Thermal correlation of the spin-½ transverse-field Ising antiferromagnet on the square lattice with two types of bond at T = 4

The infinite square lattice has a site at each integer (x,y). Sites that differ by (1,0) share a bond of type 1, and those that differ by (0,1) share a bond of type 2. Each site has Pauli matrices X, Y, Z, and H is the sum of XᵢXⱼ over bonds of type 1, (1/2) XᵢXⱼ over bonds of type 2 and −2 Zᵢ over sites. Bound ⟨X₁X₂⟩, where spin 1 is on the site at (0,0) and spin 2 is on the site at (1,0), in any equilibrium state at temperature T = 4 that has all of H's symmetries.

Bounds are rounded outwards (lower ones down, upper ones up), unless marked "about". Gaps come from the printed numbers.

In equilibrium no local operator a can lower the free energy, which gives the energy–entropy balance ⟨a†[H,a]⟩/T ≥ ⟨a†a⟩ ln(⟨a†a⟩/⟨aa†⟩). The right side is convex, and so at least its tangent (1 + t)⟨a†a⟩ − c⟨aa†⟩ whenever c ≥ eᵗ.

Number the nearby sites 3 = (−1,0), 4 = (0,1), 5 = (0,−1), 6 = (2,0), 7 = (1,1), 8 = (1,−1). Then [H, X₁] = −4iY₁ and [H, Z₁] = −2iY₁X₂ − 2iY₁X₃ − iY₁X₄ − iY₁X₅, and so on. Symmetry, with complex conjugation, reduces the averages needed below to m₁ = ⟨X₁X₂⟩, m₂ = ⟨Y₁Y₂⟩, m₃ = ⟨Z₁Z₂⟩, m₄ = ⟨X₁X₄⟩, m₅ = ⟨X₂X₃⟩, m₆ = ⟨X₂X₄⟩, m₇ = ⟨Z₁⟩, m₈ = ⟨Z₁X₂X₃⟩ and m₉ = ⟨Z₁X₂X₄⟩. Each inequality is scaled to whole numbers.

For a lower bound:
a = −iY₂ + X₁Z₂ + iY₁ − Z₁X₂ has ⟨a†a⟩ = 4 − 4m₁ − 4m₂ − 4m₃, ⟨aa†⟩ = 4 + 4m₁ − 4m₂ + 4m₃ and ⟨a†[H,a]⟩ = 8 − 16m₁ − 8m₂ − 8m₃ − 8m₄ + 8m₅ + 8m₆, and with t = 3/2, c = 9/2 gives 5 + 12m₁ − 5m₂ + 13m₃ − m₄ + m₅ + m₆ ≥ 0.
a = X₂ − iY₂ + X₁Z₂ has ⟨a†a⟩ = 3 − 2m₁ + 2m₇, ⟨aa†⟩ = 3 + 2m₁ − 2m₇ and ⟨a†[H,a]⟩ = 12 − 12m₁ − 4m₂ − 4m₄ + 4m₅ + 4m₆ + 14m₇ + 2m₈ + 2m₉, and with t = 2, c = 15/2 gives 33 + 36m₁ − 2m₂ − 2m₄ + 2m₅ + 2m₆ − 35m₇ + m₈ + m₉ ≥ 0.
a = Z₂ − iX₁Y₂ − iY₁X₂ + Z₁ has ⟨a†a⟩ = 4 − 4m₁ + 4m₂ + 4m₃, ⟨aa†⟩ = 4 + 4m₁ − 4m₂ + 4m₃ and ⟨a†[H,a]⟩ = 8 − 16m₁ + 8m₂ + 8m₃ − 8m₄ + 8m₅ + 8m₆ + 32m₇, and with t = 2, c = 15/2 gives 10 + 19m₁ − 20m₂ + 10m₃ − m₄ + m₅ + m₆ + 4m₇ ≥ 0.
a = −iY₂ + X₁Z₂ − iY₁ + Z₁X₂ has ⟨a†a⟩ = 4 − 4m₁ + 4m₂ + 4m₃, ⟨aa†⟩ = 4 + 4m₁ + 4m₂ − 4m₃ and ⟨a†[H,a]⟩ = 8 − 16m₁ + 8m₂ + 8m₃ − 8m₄ + 8m₅ + 8m₆ + 32m₇, and with t = 2, c = 15/2 gives 10 + 19m₁ + 10m₂ − 20m₃ − m₄ + m₅ + m₆ + 4m₇ ≥ 0.
Added with weights 23, 2, 2, 16, these make 361 + 690m₁ + m₂ − m₃ − 45m₄ + 45m₅ + 45m₆ + 2m₇ + 2m₈ + 2m₉ ≥ 0. As no m exceeds 1 in size, m₁ ≥ −84/115, about −0.730.

For an upper bound:
a = X₁X₂ + Y₁Y₂ + Z₁Z₂ has ⟨a†a⟩ = 3 − 2m₁ − 2m₂ − 2m₃, ⟨aa†⟩ = 3 − 2m₁ − 2m₂ − 2m₃ and ⟨a†[H,a]⟩ = −8m₁ − 8m₄ + 8m₅ + 8m₆, and with t = 0, c = 1 gives −m₁ − m₄ + m₅ + m₆ ≥ 0.
a = Z₂ + X₁X₂ + Y₁Y₂ + Z₁ has ⟨a†a⟩ = 4, ⟨aa†⟩ = 4 and ⟨a†[H,a]⟩ = −12m₁ + 4m₂ − 8m₄ + 8m₈ + 8m₉, and with t = 0, c = 1 gives −3m₁ + m₂ − 2m₄ + 2m₈ + 2m₉ ≥ 0.
a = Z₂ + X₁X₂ + iX₁Y₂ + Z₁ has ⟨a†a⟩ = 4 + 2m₁ − 2m₂ + 2m₃ − 2m₇, ⟨aa†⟩ = 4 − 2m₁ + 2m₂ + 2m₃ + 2m₇ and ⟨a†[H,a]⟩ = −12 − 20m₁ + 12m₂ − 12m₃ − 6m₄ − 4m₅ − 4m₆ + 20m₇ + 4m₈ + 4m₉, and with t = −1/8, c = 23/26 gives −154 − 443m₁ + 339m₂ − 155m₃ − 78m₄ − 52m₅ − 52m₆ + 443m₇ + 52m₈ + 52m₉ ≥ 0.
a = Z₂ + iX₁Y₂ − iY₁X₂ − Z₁ has ⟨a†a⟩ = 4 + 4m₁ + 4m₂ − 4m₃, ⟨aa†⟩ = 4 − 4m₁ − 4m₂ − 4m₃ and ⟨a†[H,a]⟩ = −8 − 16m₁ − 8m₂ + 8m₃ − 8m₄ − 8m₅ − 8m₆, and with t = 1/2, c = 5/3 gives −2 − 25m₁ − 22m₂ + 2m₃ − 3m₄ − 3m₅ − 3m₆ ≥ 0.
Stationarity, ⟨[H, X₁Y₂]⟩ = 0, gives −2m₁ + 2m₂ − m₇ − m₈ − m₉ = 0.
Added with weights 234, 186, 1, 62, 422, these make −278 − 3629m₁ + 5m₂ − 31m₃ − 870m₄ − 4m₅ − 4m₆ + 21m₇ + 2m₈ + 2m₉ ≥ 0. As no m exceeds 1 in size, m₁ ≤ 661/3629, about 0.182.

Imposing this for every a on k connected sites, at 12 equally spaced t up to ±1.375, with stationarity and positive density matrices on k + 1 sites, is a semidefinite program. Gaps are relative to the size of the last interval's midpoint, −0.255.
k | shapes of k sites | unknown averages | m₁ ≥ | m₁ ≤ | gap | time
1 | 1 | 7 | −0.975 | 0.450 | 559% | 0.2 s
2 | 2 | 33 | −0.468 | −0.070 | 156% | 0.2 s
3 | 3 | 241 | −0.364 | −0.145 | 86% | 4 s

At k = 3, the range is [−0.800, 0.800] without the balance inequalities, [−0.660, −0.137] with only the negative t, [−0.368, −0.118] with only the positive t, and [−0.382, −0.138] with four t up to ±1.125. Leaving out stationarity gives [−0.395, −0.114]. At other temperatures, with the t spaced to suit, it is [−0.070, −0.056] at T = 16, [−0.156, −0.097] at T = 8, [−0.586, −0.162] at T = 2 and [−0.618, −0.162] at T = 1.